Relaxation rate of the Fredrickson–Andersen chain with a softened constraint

In equilibrium the sites of an infinite chain independently hold 0 or 1, with probabilities 1/2 and 1/2. Site i is redrawn at rate 1 if at least one of the sets {i − 1} and {i + 1} holds only 1's, and at rate 1/10 otherwise. Bound the generator's gap Δ.

All bounds are rounded outwards (lower ones down, upper ones up). The percentage width comes from the printed bounds, as does the percentage after “at least”, which is rounded down.

Minus the generator is H = Σhᵢ, where hᵢ = g(1 − average over site i), and the rate g depends on the context, which is written with a dot for that site. Comparison with independent sites gives Δ ≥ 1/10.

On 2 free sites (in parentheses) between fixed ones, the nonzero blocks of H are
0(00,01,10,11)0: [[2,−1,−1,0], [−1,11,0,−10], [−1,0,11,−10], [0,−10,−10,20]]/20, characteristic polynomial x(20x − 11)(20x² − 33x + 4), eigenvalues 0, (33 − √769)/40, 11/20, (33 + √769)/40
0(00,01,10,11)1 (and 1 more with this spectrum): [[11,−10,−1,0], [−10,20,0,−10], [−1,0,11,−10], [0,−10,−10,20]]/20, characteristic polynomial x(x − 1)(20x² − 42x + 13), eigenvalues 0, (21 − √181)/20, 1, (21 + √181)/20
1(00,01,10,11)1: [[2,−1,−1,0], [−1,2,0,−1], [−1,0,2,−1], [0,−1,−1,2]]/2, eigenvalues 0, 1 (×2), 2

On 3 free sites, the slowest blocks of H are
0(000,001,010,011,100,101,110,111)0: [[3,−1,−1,0,−1,0,0,0], [−1,12,0,−10,0,−1,0,0], [−1,0,21,−10,0,0,−10,0], [0,−10,−10,30,0,0,0,−10], [−1,0,0,0,12,−1,−10,0], [0,−1,0,0,−1,12,0,−10], [0,0,−10,0,−10,0,30,−10], [0,0,0,−10,0,−10,−10,30]]/20, characteristic polynomial x(20x² − 42x + 13)(8000x⁵ − 43200x⁴ + 79160x³ − 60510x² + 18905x − 1788), eigenvalues 0, 0.163, (21 − √181)/20, 0.487, 0.763, …
0(000,001,010,011,100,101,110,111)1 (and 1 more with this spectrum): [[12,−10,−1,0,−1,0,0,0], [−10,21,0,−10,0,−1,0,0], [−1,0,21,−10,0,0,−10,0], [0,−10,−10,30,0,0,0,−10], [−1,0,0,0,21,−10,−10,0], [0,−1,0,0,−10,21,0,−10], [0,0,−10,0,−10,0,30,−10], [0,0,0,−10,0,−10,−10,30]]/20, eigenvalues 0, 0.285, 0.642, 1, 1.34, …

A short certificate, checked exactly, is M = 0.5{h₁,h₂} + 0.5{h₂,h₃} + {h₁,h₃} + ΣᵢΣ_P aᵢ(P) g(P) Pᵢ ≥ 0, where h = Σg(P) P, with one projector P for each context:
context | g | a₁, a₂, a₃ | g − Σa
0·0 | 1/10 | 0.05, −0.2, 0.05 | 0.2
0·1 | 1 | 0.2, 0.5, 0.1 | 0.2
1·0 | 1 | 0.05, 0.5, 0.25 | 0.2
1·1 | 1 | 0.15, 0.55, 0.1 | 0.2
The anticommutators have total weight 1 at each distance up to 2, as in H², and farther terms commute and have products ≥ 0. So the translates of M add up to at most H² − 0.2H, and Δ ≥ 0.2.

Upper bounds. A test function Σₓe^(ikx)uₓ gives Δ ≤ f/S, its Dirichlet form over its variance, per site. Below, [w] is 1 where the string w occurs and 0 elsewhere. For u = [0000] at k = 0, f sums probability × rate × |change|² over one direction of each move that contributes: 000(1→0)000 1/128 × 1/20 × 16; 000(1→0)001 1/128 × 1/20 × 9; 000(1→0)01 1/64 × 1/20 × 4; 000(1→0)1 1/32 × 1/2 × 1; 100(1→0)000 1/128 × 1/20 × 9; 100(1→0)001 1/128 × 1/20 × 4; 100(1→0)01 1/64 × 1/20 × 1; 10(1→0)000 1/64 × 1/20 × 4; 10(1→0)001 1/64 × 1/20 × 1; 1(1→0)000 1/32 × 1/2 × 1. S is the Fourier sum of the covariances at all distances. The best few distinct bounds from each length of string, with k the best multiple of π/2 or π/3 for each u:
u | mean | covariance at distance 0, 1, … | k | S | f | Δ ≤
[0] | 1/2 | 1/4 | 0 | 1/4 | 31/160 | 31/40
[00] | 1/4 | 3/16, 1/16 | 0 | 5/16 | 3/20 | 12/25
[01] | 1/4 | 3/16, −1/16 | π | 5/16 | 51/160 | 51/50
[000] | 1/8 | 7/64, 3/64, 1/64 | 0 | 15/64 | 29/320 | 29/75
[101] | 1/8 | 7/64, −1/64, 1/64 | π | 11/64 | 43/320 | 43/55
[0000] | 1/16 | 15/256, 7/256, 3/256, 1/256 | 0 | 37/256 | 69/1280 | 69/185
[00000] | 1/32 | 31/1024, 15/1024, 7/1024, 3/1024, … | 0 | 83/1024 | 161/5120 | 161/415
[000000] | 1/64 | 63/4096, 31/4096, 15/4096, 7/4096, … | 0 | 177/4096 | 369/20480 | 123/295
Optimizing u on 2, 3, 7, 9 sites (2, 4, 64, 256 parameters, 0.5 s) gives Δ ≤ 0.460, 0.348, 0.3051, 0.30459 at k = 0.

Lower bounds. Let εₘ be the least nonzero level of m consecutive terms with the worst fixed boundary. Terms more than 1 apart commute, so their products are ≥ 0, and ‖h‖ ≤ 1. Squaring the block and adding its translates, as Knabe did, then gives Δ ≥ (mεₘ − 1)/(m − 1). Gosset and Mozgunov's weights j(m + 1 − j) on the terms give (75/77)(ε₈ − 1/15) at m = 8. More flexibly, a semidefinite program makes Σᵢⱼhᵢhⱼ/(m − |i − j|) − γΣhᵢ/m + Y⊗1 − 1⊗Y ≥ 0 on the block, where Y acts on the excited states of m − 1 terms, within each class of strings that they connect. Over all translates Y cancels and only distant products are missing, so H² ≥ γH and Δ ≥ γ.
m | largest matrix | εₘ ≥ | that boundary | Knabe | Gosset–Mozgunov | unknowns in Y | γ | seconds
2 | 4 | 0.1317 | 0…0 | none | none | 4 | 0.0193 | 0.02
3 | 8 | 0.1631 | 0…0 | none | none | 24 | 0.218 | 0.02
4 | 16 | 0.1909 | 0…0 | none | none | 112 | 0.267 | 0.04
5 | 32 | 0.2119 | 0…0 | 0.0148 | 0.0755 | 480 | 0.292 | 0.1
6 | 64 | 0.2246 | 0…0 | 0.0695 | 0.121 | 1984 | 0.3015 | 2
7 | 128 | 0.2311 | 0…0 | 0.102 | 0.147 | 8064 | 0.30383 | 91
8 | 256 | 0.2343 | 0…0 | 0.124 | 0.163 | – | not run | 0.2

What mattered at m = 6. Each version of that inequality is limited by a worst block state (uncertified), whose products at distance 0, 1, … add up to about the best γ, in units of its energy. With Y = 0 it has 22, 18, 10, 10, 18, 22% of its energy on successive terms, whereas Y forces equal shares.
version | % of its energy in the leading contexts | products by distance | γ
Y = 0 | 0·0: 56, 0·1: 20, 1·0: 20, 1·1: 4 | 0.498, −0.355, 0.051, 0.008, 0.001, 0.0002 | 0.203
no products beyond distance 1 | 0·0: 71, 0·1: 13, 1·0: 13, 1·1: 3 | 0.362, −0.221 | 0.140
full | 0·0: 55, 0·1: 21, 1·0: 21, 1·1: 3 | 0.502, −0.333, 0.088, 0.028, 0.012, 0.005 | 0.3015

So 0.30383 ≤ Δ ≤ 0.30459, a width of 0.25% of the upper bound. The level ε₈ ≤ 0.2344, with 17, 16, 10, 7, 7, 10, 16, 17% of its energy on successive terms, lies at least 22% below Δ: the ends put it inside the bulk gap.